Searching for the best lower bound from a fixed number of operators: two empty orbitals and one lone pair of thymine with its C5–O6 bond stretched to 2.55 Å

Thymine (C₅H₆N₂O₂, SMILES Cc1c[nH]c(=O)[nH]c1=O, with its heavy atoms numbered from the left), with its C5–O6 bond stretched from 1.21 to 2.55 Å. Its heavy atoms lie in the xy plane. We keep 2 electrons in 3 localized RHF/6-31G orbitals, and freeze the other 64. Filled in the mean field: 1 = sp(C5). Empty: 2 = pz(C5), 3 = p(O6).

Let a_p and b_p remove an up and a down electron from orbital p, and E_pq = a_p†a_q + b_p†b_q. Then H = Σ h_pq E_pq + ½ Σ (pq|rs) (E_pq E_rs − δ_qr E_ps) is defined by these rounded integrals, with h_pq = h_qp and (pq|rs) = (qp|rs) = (rs|pq). Any others are set to zero. That can drop small repulsion integrals, apart from their mean field, which we add to h. With that and the rounding, this H is only a model of the active space. Energies are in millihartree.
h11 = −1099, h22 = −705, h33 = −471, h13 = −87
(11|11) = 628, (11|22) = 484, (11|33) = 312, (22|22) = 526, (22|33) = 219, (33|33) = 756
(12|12) = 59, (13|13) = 49, (23|23) = 4
(11|13) = 87, (22|13) = 77, (33|13) = −99
(12|23) = 15

E₀ is the lowest energy of this finite-basis H for 2 electrons with total spin 0. ⟨H⟩ is linear in the moments γ_pq = ⟨E_pq⟩ and Γ(pq|rs) = ⟨E_pq E_rs⟩ − δ_qr γ_ps, the spin-free one- and two-electron reduced density matrices (RDMs). As H is real, we can take the state to be real, with γ_pq = γ_qp and Γ(pq|rs) = Γ(rs|pq) = Γ(qp|sr). Minimizing ⟨H⟩ over all values of the moments that meet a chosen set of necessary conditions is a semidefinite program, and gives a lower bound (the variational 2-RDM method, or bootstrap).

Our operators are the excitations E_pq, the triplet excitations M_pq = √6 b_p†a_q, the singlet pairs S_pq = b_q a_p + b_p a_q, the triplet pairs T_pq = √6 a_q a_p, the hole pairs S† and T†, and c_p = √2 a_p and c†. The square roots only clear fractions. Averaging a state over all directions of its spin leaves γ and Γ unchanged, so we always do so, for trial states too. Then γ and Γ determine the averages of our operators' products. Normal ordering gives
⟨E_pq†E_rs⟩ = δ_pr γ_qs + Γ(qp|rs)
⟨M_pq†M_rs⟩ = 3δ_pr γ_qs − Γ(qp|rs) − 2Γ(qs|rp)
⟨S_pq†S_rs⟩ = Γ(pr|qs) + Γ(ps|qr)

The N-representability conditions that we impose are:
- Sum rules, two for the number of electrons and one for the total spin: R = Σ γ_pp − 2, R_pq = Σ_r Γ(pq|rr) − γ_pq and V_pq = Σ_r Γ(pr|rq) − γ_pq are zero.
- Box bounds: 0 ≤ γ_pp ≤ 2, 0 ≤ Γ(pp|qq) ≤ 4, and any other γ is within ±1 and Γ within ±2.
- ⟨A†A⟩ ≥ 0 for each single operator A above.
- The square O†O has ⟨O†O⟩ ≥ 0 for every real combination O of the operators in a chosen basis, so that their moment matrix ⟨A†B⟩ is positive semidefinite. It has a block for each type of operator, and the constant 1 counts as type E. Complete blocks give the P (S, T), Q (S†, T†) and G (E, M) conditions. With only two electrons, P alone would already be exact.

This H is small enough to diagonalize, so we do that first. To make a trial state, we take the main kets of the exact lowest state, and optimize and round their amplitudes. This trial state, which we don't normalize, gives an upper bound. In its kets, pq creates the singlet pair a_p†b_q† + a_q†b_p†, and pp creates a_p†b_p†.
ψ = 50|11⟩ − 4|22⟩ − 2|33⟩ − |13⟩
Its energy is U ≈ −1576.879, and its correlation energy, counted from its first ket, is 6.9. The orbitals hold 1.98, 0.01 and 0.00 electrons, each rounded separately. By the gap we mean U minus the lower bound, and by a gain or loss a rise or fall of the lower bound. We also solve with complete blocks beforehand, and use that bound and E₀ to judge our progress and decide when to stop.

We start with an empty basis. The bound is then −2618.

We may add 13 operators, and want the smallest gap. We first choose them greedily. At each step we look for single operators or small groups that would rule out the current minimizer, and shortlist them, mainly by cheap estimates that use ψ. We try each candidate by solving again, and keep the one that raises the bound most per operator. Those that we show or work through are picked afterwards: the winner, and a sample that favours large gains and violations. Choices are made before rounding, and ties or very near ties are broken arbitrarily. Gains, losses and computed bounds follow from the rounded gaps, so a very small gain or loss shows as zero. Moments, matrix entries, weights and other diagnostics are each rounded from unrounded values, so they can disagree in the last digits, or show as zero when small. Numbers are computed in floating point unless they are called proved. Proved bounds are rounded outwards, and the windows between them come from the printed numbers, as do percentages. By the minimizer we mean the optimal moments, taken near their analytic centre if they aren't unique.

The dual solution is a certificate: it writes ⟨H⟩ as the bound plus nonnegative terms, such as weighted squares. A term's slack is its value in ψ, so the slacks add up to the gap and show where the bound, or ψ, falls short. In a tight certificate, an operator's square can therefore have a large weight only if the operator nearly annihilates ψ. A certificate's split into squares isn't unique, so squares that we quote in different places can come from different splits. In tables, O combines the new operators, and perhaps some already in the basis, so that its square has a negative average at the minimizer.

Step 1. The gap is 1041. We try 22 candidates, and show 7.
Terms with most slack, taking at most one from each block: 372(2 − Γ(13|33)) has 743.
The off-diagonal moments that lower the minimizer's energy most, relative to ψ, are Γ(13|33) = 2 (0.00 in ψ; coefficient −198 in ⟨H⟩, counting every term with this moment), Γ(13|22) = −2 (0.00 in ψ; coefficient 154 in ⟨H⟩) and Γ(12|12) = −2 (−0.16 in ψ; coefficient 59 in ⟨H⟩).
add | O | ⟨O†O⟩ | in ψ | gain
E12, E21 | E12 + 0.6 E21 | −1.7 | 0.54 | 107
E13, E33 | E13 − E33 | −4.0 | 0.01 | 579
M12, M23 | M12 − M23 | −12 | 0.1 | 60
M13, M31 | M13 − 0.6 M31 | −5.0 | 1.9 | 96
M13, M33 | M13 + M33 | −12 | <0.1 | 744
S11, S22, S33 | S22 + S33 + 0.7 S11 | −17 | 1.3 | 217
S13, S33 | S13 − S33 | −8.0 | <0.01 | 744
We keep M13 and M33. Since M13 takes an electron from the nearly empty p(O6), it nearly annihilates ψ, and its square averages to only 0.010 there. The new certificate has M13 in the square of M13 + 0.83 M33, with weight 74.

Step 2. The gap is 297.1. We try 22 candidates.
Terms with most slack: 59(2 + Γ(12|12)) has 109; 49(2 + Γ(13|13)) has 94.
As a check, we then solve for each operator not yet in block M, with these gains: M11 → 20.0; M12 → 0.0; M21 → 0.0; M22 → 20.0; M23 → 0.0; M31 → 93.2; M32 → 0.0.
The best of these is also the best of our candidates. We keep M31, which moves an electron from sp(C5) to p(O6) and flips its spin. To see why M13 and M31 go together, note that M13|33⟩ = −M31|11⟩. These kets have amplitudes −2 and 50 in ψ, so they cancel in M13 − 0.04 M31. Its square averages to 0 in ψ, against 0.010 for M13 alone. The new certificate has M31 in the square of M13 − 0.1 M31, with weight 83, and its cross terms with M31 supply all of the coefficient 49 of Γ(13|13) in ⟨H⟩.

Step 3. The gap is 203.9. We try 22 candidates, and show 9.
Terms with most slack: 59(2 + Γ(12|12)) has 109; 30(2 + Γ(12|32)) has 60.
The minimizer has Γ(23|23) = −2 (0.01 in ψ; coefficient 4 in ⟨H⟩), Γ(12|32) = −2 (0.00 in ψ; coefficient 30 in ⟨H⟩), Γ(12|23) = −2 (0.00 in ψ; coefficient 30 in ⟨H⟩), γ22 = 0.02, γ33 = 0.02, Γ(12|21) = 0 and Γ(23|32) = 0.02. For O = E12 + E23 + E32,
⟨O†O⟩ = [γ22 + Γ(12|21)] + [γ33 + Γ(23|32)] + [γ22 + Γ(23|32)] + 2Γ(12|32) + 2Γ(12|23) + 2Γ(23|23) = 0.02 + 0.04 + 0.04 − 4.00 − 4.00 − 4.00 = −11.90, against less than 0.1 in ψ.
Adding E12, E23 and E32 would constrain Γ(12|32), Γ(12|23) and Γ(23|23), whose box-bound terms have slack 60 + 10 + 8 = 78. They gain 86.8.
Other candidates:
add | O | ⟨O†O⟩ | in ψ | gain
E12, E21 | E12 + 0.6 E21 | −1.7 | 0.54 | 100.9
E12, E21, E23 | E12 + E23 + 0.7 E21 | −8.8 | 0.72 | 181.7
E23, E32 | E23 + E32 | −3.9 | 0.03 | 7.8
M11 | M11 + M13 | −12 | <0.1 | 22.1
M22 | M13 − M22 | −12 | <0.1 | 22.1
S12, S23 | S12 + S23 | −8.0 | 0 | 20.0
S13, S22 | S13 + S22 | −8.0 | 0.04 | 60.0
S11†, S22† | S11† + 0.6 S22† | −3.3 | 1.1 | 91.1
We keep E12, E21 and E23.

Step 4. The gap is 22.19. We try 18 candidates.
Slack in each block or other part of the certificate, leaving out any that rounds to zero: box bounds 9.9, single operators 2.3, E 5.7, M 4.3.
Terms with most slack: 4.0(2 + Γ(23|23)) has 8; the square of E12 + 0.24 E21 + 0.2 E23 with weight 117 has 6; the square of M13 − 0.18 M31 + 0.04 M33 with weight 37 has 4.3.
As a check, we then solve for each operator not yet in block E, with these gains: the constant → 0.00; E11 → 0.00; E13 → 0.00; E22 → 0.00; E31 → 0.00; E32 → 8.31; E33 → 0.00.
And for each not yet in block M: M11 → 3.59; M12 → 0.00; M21 → 0.00; M22 → 3.59; M23 → 0.00; M32 → 0.00.
The best of these is also the best of our candidates. We keep E32, which moves an electron from pz(C5) to p(O6). Since E32 takes an electron from the nearly empty pz(C5), it nearly annihilates ψ, and its square averages to only 0.013 there. The new certificate has E32 in the square of E23 + 0.84 E12 + 0.77 E32 + 0.3 E21, with weight 2.6, and its cross terms with E32 supply all of the coefficient 4 of Γ(23|23) in ⟨H⟩.

If a square averages to −v at the minimizer, forcing it up to zero should raise the bound by about kv²/2, where k is its stiffness. A new operator often gains more than that, since it allows other squares too. One extra solve gives the stiffness of every square: 1/k = gᵀ(∇²Φ)⁻¹g, where g is the gradient of that average with respect to the independent moments, and Φ = −μ Σ log det is the interior-point solver's barrier, summed over the blocks and scalar inequalities, at the central path's point with μ = gap/200. These estimates can be a poor guide, so we leave them out at steps where box bounds account for much of the gap, and out of a step's table, or its set of worked examples, if that has an estimate far above the gap.

Step 5. The gap is 13.88. We try 20 candidates, and show 9.
(a) The minimizer has γ13 = −0.29 (−0.04 in ψ; coefficient −174 in ⟨H⟩), Γ(13|13) = −0.36 (−0.08 in ψ; coefficient 49 in ⟨H⟩), γ11 = 1.86, γ33 = 0.07 and Γ(13|31) = 0. For O = E13 + 0.2 E31 + 0.3,
⟨O†O⟩ = [γ33 + Γ(13|31)] + 0.04[γ11 + Γ(13|31)] + 0.09 + 0.4Γ(13|13) + 0.72γ13 = 0.070 + 0.074 + 0.090 − 0.144 − 0.209 = −0.119, against 0.11 in ψ.
Adding the constant, E13 and E31 would give the enlarged matrix the lowest eigenvalue −0.11, whose eigenvector's square has stiffness 1500, which suggests a gain of 9.1. They gain 3.84, though none of them helps alone.
(b) The minimizer has Γ(23|23) = −0.12 (0.01 in ψ; coefficient 4 in ⟨H⟩), Γ(22|33) = 0.07 (0.00 in ψ), γ22 = 0.07 and Γ(23|32) = 0.07. For O = M23 − M32,
⟨O†O⟩ = [3γ33 − 2Γ(22|33) − Γ(23|32)] + [3γ22 − 2Γ(22|33) − Γ(23|32)] + 6Γ(23|23) = 0.00 + 0.00 − 0.72 = −0.72, against 0.088 in ψ.
Adding M23 and M32 would give eigenvalue −0.37 and stiffness 17, so we expect 1.2. They gain 0.43, though neither helps alone. The new minimizer satisfies this square mainly by moving Γ(23|23) from −0.12 to 0.
(c) The minimizer has Γ(12|12) = −0.36 (−0.16 in ψ; coefficient 59 in ⟨H⟩), Γ(11|11) = 1.86 and Γ(22|22) = 0. For O = S22 + 0.2 S11,
⟨O†O⟩ = 2Γ(22|22) + 0.08Γ(11|11) + 0.8Γ(12|12) = 0.000 + 0.149 − 0.288 = −0.139, against 0.057 in ψ.
Adding S11 and S22 would give eigenvalue −0.14 and stiffness 580, so we expect 5.7. They gain 10.80.
Gains from other candidates: E11 and E13 → 1.69; M11 → 3.37; S11, S22 and S33 → 13.84; S11 and S33 → 7.70; S22 and S33 → 0.43; S13† and S33† → 1.85.
We keep S11 and S22. Note that S22|22⟩ = S11|11⟩. These kets have amplitudes −4 and 50 in ψ, so they cancel in S22 + 0.08 S11. Its square averages to 0 in ψ, against 0.025 for S22 alone. The new certificate has S11 in the square of S22 + 0.08 S11, with weight 165, and its cross terms with S11 supply 53 of the coefficient 59 of Γ(12|12) in ⟨H⟩.

Step 6. The gap is 3.08. We try 13 candidates, and show 10.
Terms with most slack: the square of M13 − 0.15 M33 − 0.12 M31 with weight 49 has 1.8; the square of S33 with weight 58 has 0.37.
(a) The minimizer has Γ(12|23) = −0.035 (0.000 in ψ; coefficient 30 in ⟨H⟩), Γ(13|13) = −0.21 (−0.08 in ψ; coefficient 49 in ⟨H⟩), Γ(13|22) = −0.035 (0.000 in ψ; coefficient 154 in ⟨H⟩), γ11 = 1.94, γ22 = 0.034, γ33 = 0.022, Γ(11|33) = 0, Γ(13|31) = 0 and Γ(22|22) = 0.012. For O = M13 − 0.7 M22 − 0.1 M31,
⟨O†O⟩ = [3γ33 − 2Γ(11|33) − Γ(13|31)] + 0.49[3γ22 − 3Γ(22|22)] + 0.01[3γ11 − 2Γ(11|33) − Γ(13|31)] + 1.26[2Γ(12|23) + Γ(13|22)] + 0.6Γ(13|13) = 0.066 + 0.032 + 0.058 − 0.132 − 0.126 = −0.102, against 0.021 in ψ.
Adding M22 would give eigenvalue −0.080 and stiffness 10, so we expect 0.03. It gains 2.16.
(b) The minimizer has Γ(23|23) = 0.033 (0.006 in ψ; coefficient 4 in ⟨H⟩) and Γ(33|33) = 0. For O = S33 − 0.8 S22,
⟨O†O⟩ = 2Γ(33|33) + 1.28Γ(22|22) − 3.2Γ(23|23) = 0.000 + 0.015 − 0.106 = −0.091, against 0.0023 in ψ.
Adding S33 would give eigenvalue −0.061 and stiffness 13, so we expect 0.02. It gains 3.04.
Gains from other candidates: the constant and E13 → 0.66; the constant, E13 and E31 → 1.89; E11 and E13 → 0.57; E13 and E22 → 0.01; M11 → 2.16; S13 → 2.14; S11†, S13† and S33† → 0.18; S13† and S33† → 0.16.
We keep S33, which takes a singlet pair from p(O6). Note that S33|33⟩ = S11|11⟩. These kets have amplitudes −2 and 50 in ψ, so they cancel in S33 + 0.04 S11. Its square averages to 0 in ψ, against 0.0063 for S33 alone. The new certificate has S33 in the square of S33 + 0.04 S11 + …, with weight 298, and its cross terms with S33 supply 48 of the coefficient 49 of Γ(13|13) in ⟨H⟩.

With 10 operators added, the bound is −1576.914 and the gap is 0.035. We stop here, because the gap is already small enough. From now on we allow only 10 operators, instead of 13.

Later choices can make earlier ones redundant, so we next try swaps. We take out each of the added operators in turn, try up to 20 likely others in its place, and list the best of them. For up to seven rounds we make the best swap, unless it gains very little. After the first round, a table may show only the best swap and a random sample of the others.

Swap 1. The gap is 0.035.
Terms with most slack: the square of E12 + 0.1 E23 + 0.09 E21 + … with weight 157 has 0.022; the square of S22 − 0.24 S33 + 0.07 S11 with weight 93 has 0.007; the square of M33 + 0.52 M13 + … with weight 121 has 0.006.
take out | gap without it | put in | gap then
E12 | 6.97 | S13 | 0.019
E21 | 0.494 | S13 | 0.019
E23 | 6.18 | S13 | 0.019
E32 | 0.470 | S13 | 0.019
M13 | 473 | S13 | 0.019
M31 | 0.243 | S13 | 0.019
M33 | 744 | S13 | 0.019
S11 | 13.45 | S13 | 6.87
S22 | 6.18 | S13 | 6.17
S33 | 3.08 | M11 | 0.924
Without E12, the minimizer has Γ(12|32) = −0.25 (0.00 in ψ; coefficient 30 in ⟨H⟩), Γ(11|33) = 0, Γ(13|31) = 0 and Γ(22|22) = 0.03. For O = S13 + 0.9 S22,
⟨O†O⟩ = [Γ(11|33) + Γ(13|31)] + 1.62Γ(22|22) + 3.6Γ(12|32) = 0.00 + 0.05 − 0.90 = −0.85, against 0.034 in ψ.
We swap E12 for S13.

Swap 2. The gap is 0.019.
Terms with most slack: the square of S22 + 0.42 S33 − 0.39 S13 + 0.09 S11 with weight 126 has 0.014; the square of M33 − 0.48 M13 + 0.04 M31 with weight 37 has 0.003.
take out | gap without it | put in | gap then
E21 | 0.019 | – | –
E23 | 0.019 | – | –
E32 | 0.019 | – | –
M13 | 0.019 | – | –
M31 | 0.019 | – | –
M33 | 0.019 | – | –
S11 | 114.4 | E12 | 6.87
S13 | 6.97 | E12 | 0.035
S22 | 114.9 | E12 | 6.17
S33 | 3.29 | M11 | 0.707
These swaps would gain very little, if anything, so we stop.

A greedy search favours the blocks that it has already opened. So for each block that lacks more than 3 operators at the start, we also try filling it first, and using the others only once it stops gaining. In both stages we undo any last steps that gain little per operator. These are the operators picked, with the gap after each:
Block E first: E13 and E33 → 462; E31 → 346; the constant → 216.1; E12, E21 and E32 → 36.5; E23 → 20.57; S13 and S33 → 11.93.
Block M first: M13 and M33 → 297.1; M31 → 203.9; M11 → 181.8; M12, M21, M23 and M32 → 3.83; S11 and S33 → 0.213.
Block S first: S13 and S33 → 297.1; S11 → 190.9; S22 → 9.85; S12 and S23 → 0.019.
Block S† first: S13† and S33† → 808; S11† and S22† → 549; S12† and S23† → 143.3; S13 and S33 → 9.41; S22 → 2.607; S11 → 0.025.
We also try a beam search, with a tighter shortlist. It extends each basis by only its most promising candidates, and keeps the best four such bases of each size, counting those with equal gaps as one. It picks these, with the gap after each: S11 and S22 → 928; M13 and M33 → 184.2; S33 → 80.1; S13 → 9.85; M11 → 0.019.

We can also work downwards, by completing blocks and then repeatedly dropping the new operators that the certificate needs least, until few enough are left:
blocks completed | new operators | gap with them all | left after pruning | gap
all | 43 | 0.019 | M12, M21, M23, M32, S11, S12, S13, S22, S23, S33 | 0.019

The best choice that we kept is E21, E23, E32, M13, M31, M33, S11, S13, S22 and S33, with a gap of 0.019 against the greedy 0.035. It has 9 operators in common with the greedy choice.

Completing every block, which gives all of P, Q and G, would leave a gap of 0.019. Adding the T1 and T2 conditions as well, ⟨O†O + OO†⟩ ≥ 0 for every cubic O, would leave 0.019.

For a proof in whole numbers, we take the conditions that we chose, and leave out operators or split blocks wherever that loses little. We then search for whole numbers near their sum-of-squares certificate for 400⟨H⟩, by lattice reduction and simulated annealing, having found nothing good enough for 20⟨H⟩, 40⟨H⟩ or 100⟨H⟩. Each Gram matrix Z below is given by its lower triangle. It is positive semidefinite, since in Gaussian elimination every pivot is positive, and so Σ Z_AB ⟨A†B⟩ ≥ 0.

M33: 40636
M31: 666 11
Pivots: 40636, 0.08

S33: 139025
S22: 400 69286
S13: −37201 3000 12495
S11: 4900 5900 −1000 674
Pivots: 139025, 69285, 2401, 0.35

Sum rules: −315372 R + 109694 R11 + 61600 R13 − 42414 R22 + 2500 R33 + 14558 V11 + 12000 V13 + 9042 V22 − 7442 V33
Subtract the averages of all these from 400⟨H⟩. For example, these coefficients of 400⟨H⟩ split as follows:
γ13: −69600 = 3996 (M) − 73600 (sum rules) + 4 (remainder)
Γ(11|13): 69600 = −4000 (S) + 73600 (sum rules)
Γ(12|12): 23600 = 23600 (S)
Γ(12|21): 23600 = 23600 (sum rules)
Γ(12|23): 12000 = 12000 (sum rules)
Γ(12|32): 12000 = 12000 (S)
Γ(13|13): 19600 = 19600 (S)
Γ(13|31): 19600 = −11 (M) + 12495 (S) + 7116 (sum rules)
Γ(13|33): −79200 = −3996 (M) − 148804 (S) + 73600 (sum rules)
Γ(23|23): 1600 = 1600 (S)
The remainder is −630744 − 9γ11 + 4γ13 + 122γ33 + 126320Γ(11|22) + 133Γ(11|33) + 127514Γ(22|33), which by the box bounds is at least −630766.
So E₀ ≥ −630766/400. The computed bound was −1576.898, so this shorter proof gives up 0.017.

With the trial state, we have proved −1576.915 ≤ E₀ ≤ −1576.879, a window of 0.036, or 0.52% of ψ's correlation energy. Our earlier diagonalization gave E₀ ≈ −1576.899, so the lower bound is off by 0.016 and the upper by 0.020.